Testing the textbook uncertainty estimate for a Coulomb-plus-quadratic potential in five dimensions

(a) A particle in five dimensions has H = −∇² + V with V = 2r² − 2/r (ħ²/2m = 1). E₀ is its lowest energy with angular momentum ℓ = 3. The kinetic energy here is at least (121/4)/⟨r²⟩. Let C be the minimum over s > 0 of F = 121/(4s²) + V(s). Prove or refute the claim E₀ ≥ C.
(b) As in (a), with V = 2r² − 4/r.
(c) As in (a), with V = 2r² − 6/r.

Bounds, including those on C, are rounded outwards (lower ones down, upper ones up). Gaps and percentages come from the rounded numbers as printed.

(a) Writing ψ = r³Yf(r), with Y a spherical harmonic, makes f a radial function in 11 dimensions, with ∇²f = f″ + 10f′/r and weight r¹⁰.

Jensen's inequality would settle it if V were convex in r², but −2/r is concave in it. Here F = 2s² − 2/s + 121/(4s²), and
  s²(F − 581/40) = 2s⁴ − 581s²/40 − 2s + 121/4 = 2(s² − 15/4)² + (19/40)(s − 40/19)² + 3/152 ≥ 0
while F(19/10) = 361/50 − 20/19 + 3025/361 < 14.547. So C is at most that, and at least 581/40 = 14.525.

The state f = e^(−a²r²/2) has ⟨rⁿ⁺²⟩/⟨rⁿ⟩ = (n + 11)/(2a²) and ⟨r⟩ = 256/(63√π·a), and kinetic energy 11a²/2. So ⟨H⟩ = 11a²/2 + 11/a² − 512a/(315√π), which has a minimum near a = 1.21, and a = 5/4 gives E₀ ≤ 275/32 + 176/25 − 128/(63√π) < 14.488. That is less than C, so the claim is false.

A valid lower bound. For real W(r), integrating ‖f′ + Wf‖² by parts gives H = A†A + U, with A = d/dr + W and U = V + div W − W², where div W = W′ + 10W/r (it is enough to treat f that vanish near r = 0). As A†A ≥ 0, E₀ ≥ inf U, and a number lies under U if the difference can be written with no negative term. With W = br + a, U = (2 − b²)r² − 2abr + 11b − a² + (10a − 2)/r, and inf U is largest near a = 0.200 and b = 1.36. For W = 34r/25 + 1/5,
  div W = 374/25 + 2/r and W² = 1156r²/625 + 68r/125 + 1/25
  U = 94r²/625 − 68r/125 + 373/25
  U − 577/40 = 94r²/625 − 68r/125 + 99/200 = (94/625)(r − 85/47)² + 29/9400 ≥ 0
so E₀ ≥ 577/40 = 14.425.

So 14.425 ≤ E₀ ≤ 14.488, a gap of 0.78% of the kinetic energy (8.06). Numerically (uncertified) E₀ ≈ 14.4550. On the same scale the lower bound misses it by 0.37%, and the upper by 0.41%. C ≈ 14.5338 lies above the numerical E₀ by 0.98% of that scale.

(b) Jensen's inequality would settle it if V were convex in r², but −4/r is concave in it. Here F = 2s² − 4/s + 121/(4s²), and
  s²(F − 539/40) = 2s⁴ − 539s²/40 − 4s + 121/4 = 2(s² − 11/3)² + (143/120)(s − 240/143)² + 23/5148 ≥ 0
while F(15/8) = 225/32 − 32/15 + 1936/225 = 97217/7200 < 13.503. So C is at most that, and at least 539/40 = 13.475.

The state f = e^(−a²r²/2) has ⟨rⁿ⁺²⟩/⟨rⁿ⟩ = (n + 11)/(2a²) and ⟨r⟩ = 256/(63√π·a), and kinetic energy 11a²/2. So ⟨H⟩ = 11a²/2 + 11/a² − 1024a/(315√π), which has a minimum near a = 1.23, and a = 5/4 gives E₀ ≤ 275/32 + 176/25 − 256/(63√π) < 13.342. That is less than C, so the claim is false.

A valid lower bound. With W = br + a, U = (2 − b²)r² − 2abr + 11b − a² + (10a − 4)/r, and inf U is largest near a = 0.400 and b = 1.31. For W = 21r/16 + 2/5,
  div W = 231/16 + 4/r and W² = 441r²/256 + 21r/20 + 4/25
  U = 71r²/256 − 21r/20 + 5711/400
  U − 332/25 = 71r²/256 − 21r/20 + 399/400 = (21/76)(r − 19/10)² + 5r²/4864 ≥ 0
so E₀ ≥ 332/25 = 13.28.

So 13.280 ≤ E₀ ≤ 13.342, a gap of 0.74% of the kinetic energy (8.37). Numerically (uncertified) E₀ ≈ 13.3312. On the same scale the lower bound misses it by 0.61%, and the upper by 0.13%. C ≈ 13.4939 lies above the numerical E₀ by 1.9% of that scale.

(c) Jensen's inequality would settle it if V were convex in r², but −6/r is concave in it. Here F = 2s² − 6/s + 121/(4s²), and
  s²(F − 373/30) = 2s⁴ − 373s²/30 − 6s + 121/4 = 2(s² − 7/2)² + (47/30)(s − 90/47)² + 1/188 ≥ 0
while F(11/6) = 121/18 − 36/11 + 9 = 2465/198 < 12.450. So C is at most that, and at least 373/30 > 12.433.

The state f = e^(−a²r²/2) has ⟨rⁿ⁺²⟩/⟨rⁿ⟩ = (n + 11)/(2a²) and ⟨r⟩ = 256/(63√π·a), and kinetic energy 11a²/2. So ⟨H⟩ = 11a²/2 + 11/a² − 512a/(105√π), which has a minimum near a = 1.26, and a = 5/4 gives E₀ ≤ 275/32 + 176/25 − 128/(21√π) < 12.195. That is less than C, so the claim is false.

A valid lower bound. With W = br + a, U = (2 − b²)r² − 2abr + 11b − a² + (10a − 6)/r, and inf U is largest near a = 0.600 and b = 1.26. For W = 5r/4 + 3/5,
  div W = 55/4 + 6/r and W² = 25r²/16 + 3r/2 + 9/25
  U = 7r²/16 − 3r/2 + 1339/100
  U − 8473/700 = 7r²/16 − 3r/2 + 9/7 = (7/16)(r − 12/7)² ≥ 0
so E₀ ≥ 8473/700 > 12.104.

So 12.104 ≤ E₀ ≤ 12.195, a gap of 1.0% of the kinetic energy (8.70). Numerically (uncertified) E₀ ≈ 12.1838. On the same scale the lower bound misses it by 0.92%, and the upper by 0.13%. C ≈ 12.4357 lies above the numerical E₀ by 2.9% of that scale.